A particle in a polyomino of 22 squares

· A B · · ·
C D E · · ·
F G H · · ·
I J K L M N
O P Q R S ·
T U V · · ·

A to V are unit squares. Bound the lowest eigenvalue λ of the continuum −∇² in the lettered region, with ψ = 0 on its walls. Where is the coarse lower bound's slack?

Bounds are rounded outwards (lower ones down, upper ones up). Gaps come from the printed bounds.

Enlarging the region lowers λ, so the enclosing 6×6 box gives λ ≥ π²(1/36 + 1/36) ≥ 0.5483. Rounding it into a disc of the same area 22 also lowers it (Faber–Krahn), so λ ≥ 2.4048²π/22 ≥ 0.8258. Along a wall-to-wall chord of length ℓ, the kinetic energy is at least π²/ℓ² per unit probability. Summed over the axis-parallel chords through a point, 1/ℓ² is 1/36 + 1/36 = 1/18 in J and K; 1/36 + 1/25 = 61/900 in I, P and Q; 1/25 + 1/25 = 2/25 in O; 1/36 + 1/9 = 5/36 in D, E, G, H, U and V; 1/25 + 1/9 = 34/225 in C, F and T; 1/36 + 1/4 = 5/18 in A, B, L and M; and no less in N, R and S. So λ ≥ π²/18 ≥ 0.5483.

The inscribed 3×5 rectangle CDEFGHIJKOPQTUV gives λ ≤ 34π²/225 ≤ 1.492. A better trial state mixes the normalized ground states of three rectangles, each extended by zero: u₁ on CDEFGHIJKOPQTUV (3×5, level 1.492), u₂ on ABDEGHJKPQUV (2×6, level 2.742) and u₃ on IJKLMOPQRS (5×2, level 2.863). Where they overlap, (∫uᵢuⱼ, ∫∇uᵢ·∇uⱼ) is (0.770, 1.06) for u₁u₂; (0.540, 0.427) for u₁u₃; (0.457, 0.307) for u₂u₃. These are rounded to the safe side, and ψ = 10u₁ + u₂ + 2u₃ has ∫ψ² ≥ 143.828 and ∫|∇ψ|² ≤ 202.902, so λ ≤ 1.411.

Hersch's method gives each shared edge its own number p, and adds p∫ψ² over that edge to the energy on one side and −p∫ψ² on the other, which changes nothing in total. Each square then separates into intervals with these Robin coefficients at their ends (∞ at walls), and λ is at least the lowest square's level. The table gives each interval's two coefficients and its ground state, with rounded constants and coordinates measured within the square, and adds up the exact levels, each rounded down.

square | x ends: ground state | y ends: ground state | level ≥
A | (∞, 0.49): sin(1.83x) | (−1.63, ∞): sinh(1.46(1−y)) | 3.356 − 2.146 = 1.210
B | (−0.49, ∞): sin(1.18(1−x)) | (−1.05, ∞): sinh(0.389(1−y)) | 1.382 − 0.152 = 1.230
C | (∞, −0.95): sin(0.385x) | (−0.62, ∞): sin(1.03(1−y)) | 0.148 + 1.057 = 1.205
D | (0.95, 0.51): cos(1.13x − 0.70) | (−0.65, 1.63): sinh(0.245(1−y) + 0.15) | 1.268 − 0.060 = 1.208
E | (−0.51, ∞): sin(1.15(1−x)) | (−0.58, 1.05): sinh(0.347(1−y) + 0.34) | 1.333 − 0.121 = 1.212
F | (∞, −0.67): sin(0.963x) | (−0.18, 0.62): cos(0.534y + 0.32) | 0.927 + 0.285 = 1.212
G | (0.67, 0.37): cos(0.969x − 0.60) | (−0.21, 0.65): cos(0.514y + 0.39) | 0.939 + 0.264 = 1.203
H | (−0.37, ∞): sin(1.29(1−x)) | (−0.65, 0.58): cosh(0.676(1−y) + 1.3) | 1.668 − 0.458 = 1.210
I | (∞, −0.7): sin(0.921x) | (0.19, 0.18): cos(0.599y − 0.31) | 0.847 + 0.358 = 1.205
J | (0.7, 0.24): cos(0.912x − 0.65) | (0.18, 0.21): cos(0.614y − 0.29) | 0.831 + 0.377 = 1.208
K | (−0.24, 1.22): sin(0.717(1−x) + 0.53) | (0.14, 0.65): cos(0.831y − 0.17) | 0.513 + 0.690 = 1.203
L | (−1.22, 1.3): sinh(1.21(1−x) + 1.7) | (0.11, ∞): sin(1.64(1−y)) | −1.471 + 2.682 = 1.211
M | (−1.3, 2.96): sinh(1.21(1−x) + 0.43) | (0.11, ∞): sin(1.64(1−y)) | −1.453 + 2.682 = 1.229
N | (−2.96, ∞): sinh(2.94(1−x)) | (∞, ∞): sin(πy) | −8.665 + 9.869 = 1.204
O | (∞, −0.72): sin(0.891x) | (0.86, −0.19): cos(0.642y − 0.93) | 0.794 + 0.411 = 1.205
P | (0.72, 0.18): cos(0.884x − 0.68) | (0.85, −0.18): cos(0.648y − 0.92) | 0.781 + 0.420 = 1.201
Q | (−0.18, 1.05): cos(0.724x + 0.24) | (1.28, −0.14): sin(0.829y + 0.57) | 0.523 + 0.686 = 1.209
R | (−1.05, 1.32): sinh(1.01(1−x) + 1.0) | (∞, −0.11): sin(1.50y) | −1.030 + 2.242 = 1.212
S | (−1.32, ∞): sinh(1.01(1−x)) | (∞, −0.11): sin(1.50y) | −1.024 + 2.242 = 1.218
T | (∞, −0.72): sin(0.891x) | (∞, −0.86): sin(0.639y) | 0.794 + 0.408 = 1.202
U | (0.72, 0.17): cos(0.878x − 0.69) | (∞, −0.85): sin(0.661y) | 0.770 + 0.436 = 1.206
V | (−0.17, ∞): sin(1.45(1−x)) | (∞, −1.28): sinh(0.943y) | 2.115 − 0.889 = 1.226

Hence λ ≥ 1.201, set by P. Subdividing tightens this. Each row below uses the optimal p on its grid for the lower bound, and Rayleigh–Ritz with piecewise biquadratic functions for the upper one. Graded parts grow as 1:3:5:… from both ends.

parts per side | numbers p | functions | lower | upper | gap/upper | time
1 | 32 | 65 | 1.207 | 1.273 | 5.2% | 10 ms
2 equal | 152 | 305 | 1.233 | 1.266 | 2.6% | 30 ms
4 equal | 656 | 1313 | 1.248 | 1.264 | 1.3% | 90 ms
8 equal | 2720 | 5441 | 1.2557 | 1.2623 | 0.52% | 0.3 s
8 graded | 2720 | 5441 | 1.2582 | 1.2617 | 0.28% | 0.3 s
16 graded | 11072 | 22145 | 1.26060 | 1.26160 | 0.079% | 1.8 s

The certificate's 1.201 closes 86% of the gap between Faber–Krahn's 0.8258 and the upper bound 1.26160.

With undivided squares, the best p makes all 22 levels equal, and their Lagrange multipliers act as probabilities. On the best trial state the 22 inequalities have a total slack of 1.26160 − 1.207 ≈ 0.055. The shares, uncertified, are:

square | multiplier | trial probability | slack
J | 18.9% | 20.0% | 1.0%
P | 13.0% | 13.9% | 0.6%
G | 12.7% | 13.0% | 0.6%
K | 13.0% | 12.0% | 43.5%
Q | 9.8% | 9.1% | 23.2%
I | 5.0% | 5.4% | <0.1%
H | 5.2% | 5.1% | 6.7%
D | 3.9% | 3.7% | 8.4%
F | 3.6% | 3.7% | 0.2%
O | 3.3% | 3.7% | <0.1%
U | 2.5% | 2.5% | 0.5%
L | 2.1% | 1.6% | 5.7%
E | 1.5% | 1.5% | 0.2%
R | 1.9% | 1.4% | 3.2%
V | 1.3% | 1.2% | 3.3%
C | 0.9% | 0.9% | 1.2%
T | 0.6% | 0.7% | <0.1%
A | 0.3% | 0.2% | 1.3%
the other four together | 0.5% | 0.4% | 0.4%